The order of the low levels of BeH₂⁴⁺ (isosceles triangle with apex angle 75°, R = 1.25 bohr)

Two electrons move in the continuum around fixed nuclei: H(1) and H(2) are each a distance R from Be, at an angle of 75°, where R = 1.25. In atomic units Ĥ = h₁ + h₂ + 1/r₁₂, with h = −∇²/2 − 1/r_H(1) − 4/r_Be − 1/r_H(2). Energies omit the nuclear repulsion, 2·4/1.25 + 1/1.522 ≈ 7.057. The point group is C2v, with H(1) at (0, 0.76, −0.66), Be at (0, 0, 0.33) and H(2) at (0, −0.76, −0.66). Levels are numbered 1¹A₁, 2¹A₁, … in each sector. How much of their order can be proved?

Bounds are rounded outwards (lower ones down, upper ones up). Gaps come from the printed numbers.

The states of h below −0.86 are counted by the eigenvalues above 1 of its Birman–Schwinger kernel. Expanding that in 1950 Sturmians, with a bound on the rest, shows that eigenvalue number 31 is at most 0.941, so there are only 30: 13×a₁ + 7×b₂ + 7×b₁ + 3×a₂. Gaussian orbitals |i⟩ approximate those, and 7×a₁ + 4×b₂ + 3×b₁ + a₂ more allow for correlation. Bounds on their residuals prove h ≥ Σ eᵢ|i⟩⟨i| − 0.86(1 − P), where P projects on all 45. These are the main ones used below, with their radius about the centre of charge, their mean inverse distance from each kind of centre (which shows where they sit) and their e:

orbital | √⟨r²⟩ | ⟨1/r_H(1)⟩ | ⟨1/r_Be⟩ | e
1a₁ | 0.535 | 0.81 | 3.99 | −9.613
2a₁ | 1.10 | 1.18 | 1.11 | −4.133
1b₂ | 1.19 | 0.98 | 1.04 | −3.679
1b₁ | 1.22 | 0.71 | 1.09 | −3.345
3a₁ | 1.5 | 0.55 | 1.09 | −3.045
2b₂ | 1.7 | 0.80 | 0.74 | −2.197
4a₁ | 2.0 | 0.68 | 0.68 | −2.054

Without repulsion a configuration has its bare energy, the sum of its e. A state with an electron outside P is only known to lie above −9.613 − 0.86 = −10.473, a ceiling on every bound from these orbitals. Bazley's projection restores part of the repulsion: by Cauchy–Schwarz, 1/r₁₂ is at least the operator that is (Q r₁₂ Q)⁻¹ on a set Q of configurations and 0 elsewhere, so that replacement lowers every level. Here Q holds all 2025 products, and the true Ĥ in the same space gives upper bounds (44 s). Each gap is relative to the level's distance below the one-electron ion at −9.610.

level | leading configuration (uncertified) | its bare energy | lower | upper | gap
1¹A₁ | (1a₁)² 98% | −9.613 − 9.613 = −19.226 | −17.041 | −16.875 | 2.3%
1³A₁ | 1a₁ 2a₁ 98% | −9.613 − 4.133 = −13.746 | −12.880 | −12.868 | 0.37%
2¹A₁ | 1a₁ 2a₁ 95% | −9.613 − 4.133 = −13.746 | −12.749 | −12.708 | 1.3%
1³B₂ | 1a₁ 1b₂ 97% | −9.613 − 3.679 = −13.292 | −12.405 | −12.392 | 0.47%
1¹B₂ | 1a₁ 1b₂ 95% | −9.613 − 3.679 = −13.292 | −12.330 | −12.302 | 1.0%
1³B₁ | 1a₁ 1b₁ 97% | −9.613 − 3.345 = −12.958 | −12.053 | −12.039 | 0.58%
1¹B₁ | 1a₁ 1b₁ 94% | −9.613 − 3.345 = −12.958 | −11.969 | −11.940 | 1.2%
2³A₁ | 1a₁ 3a₁ 96% | −9.613 − 3.045 = −12.658 | −11.842 | −11.830 | 0.54%
3¹A₁ | 1a₁ 3a₁ 92% | −9.613 − 3.045 = −12.658 | −11.742 | −11.712 | 1.4%
2³B₂ | 1a₁ 2b₂ 94% | −9.613 − 2.197 = −11.810 | −11.154 | −11.136 | 1.2%
2¹B₂ | 1a₁ 2b₂ 90% | −9.613 − 2.197 = −11.810 | −11.133 | −11.109 | 1.6%
3³A₁ | 1a₁ 4a₁ 86% | −9.613 − 2.054 = −11.667 | −11.106 | −11.090 | 1.1%
4¹A₁ | 1a₁ 4a₁ 84% | −9.613 − 2.054 = −11.667 | −11.072 | −11.045 | 1.9%

The same calculation puts every other level at −10.978 or above, so exactly 7·1 + 6·3 = 25 states lie lower, counting each level's spin and spatial degeneracy. The proved order is 1¹A₁ < 1³A₁ < 2¹A₁ < 1³B₂ < 1¹B₂ < 1³B₁ < 1¹B₁ < 2³A₁ < 3¹A₁ < 2³B₂ < 2¹B₂ < 3³A₁ < 4¹A₁.

Separate Temple–Lehmann bounds with correlated Gaussians narrow 1¹A₁ to [−16.8837808, −16.8837631], 1³A₁ to [−12.869706, −12.869596], 2¹A₁ to [−12.71252, −12.71229], 1³B₂ to [−12.393513, −12.393410] and 3¹A₁ to [−11.71472, −11.71416].

Where one configuration makes up at least half of both a triplet and a singlet of the same symmetry, the best of these enclosures test Hund's rule. The means are those of the pure configuration in each spin:

configuration | levels | ⟨r₁₂⟩ | ⟨1/r₁₂⟩ | singlet − triplet | lower level
1a₁ 2a₁ | 1³A₁, 2¹A₁ | 1.28, 1.21 | 0.911, 1.11 | [0.157076, 0.157416] | triplet
1a₁ 1b₂ | 1³B₂, 1¹B₂ | 1.25, 1.18 | 0.943, 1.09 | [0.063410, 0.091513] | triplet
1a₁ 1b₁ | 1³B₁, 1¹B₁ | 1.23, 1.15 | 0.973, 1.14 | [0.070, 0.113] | triplet
1a₁ 3a₁ | 2³A₁, 3¹A₁ | 1.37, 1.33 | 0.870, 1.05 | [0.11528, 0.12784] | triplet
1a₁ 2b₂ | 2³B₂, 2¹B₂ | 1.70, 1.69 | 0.709, 0.756 | [0.003, 0.045] | triplet
1a₁ 4a₁ | 3³A₁, 4¹A₁ | 2.01, 2.00 | 0.624, 0.684 | [0.018, 0.061] | triplet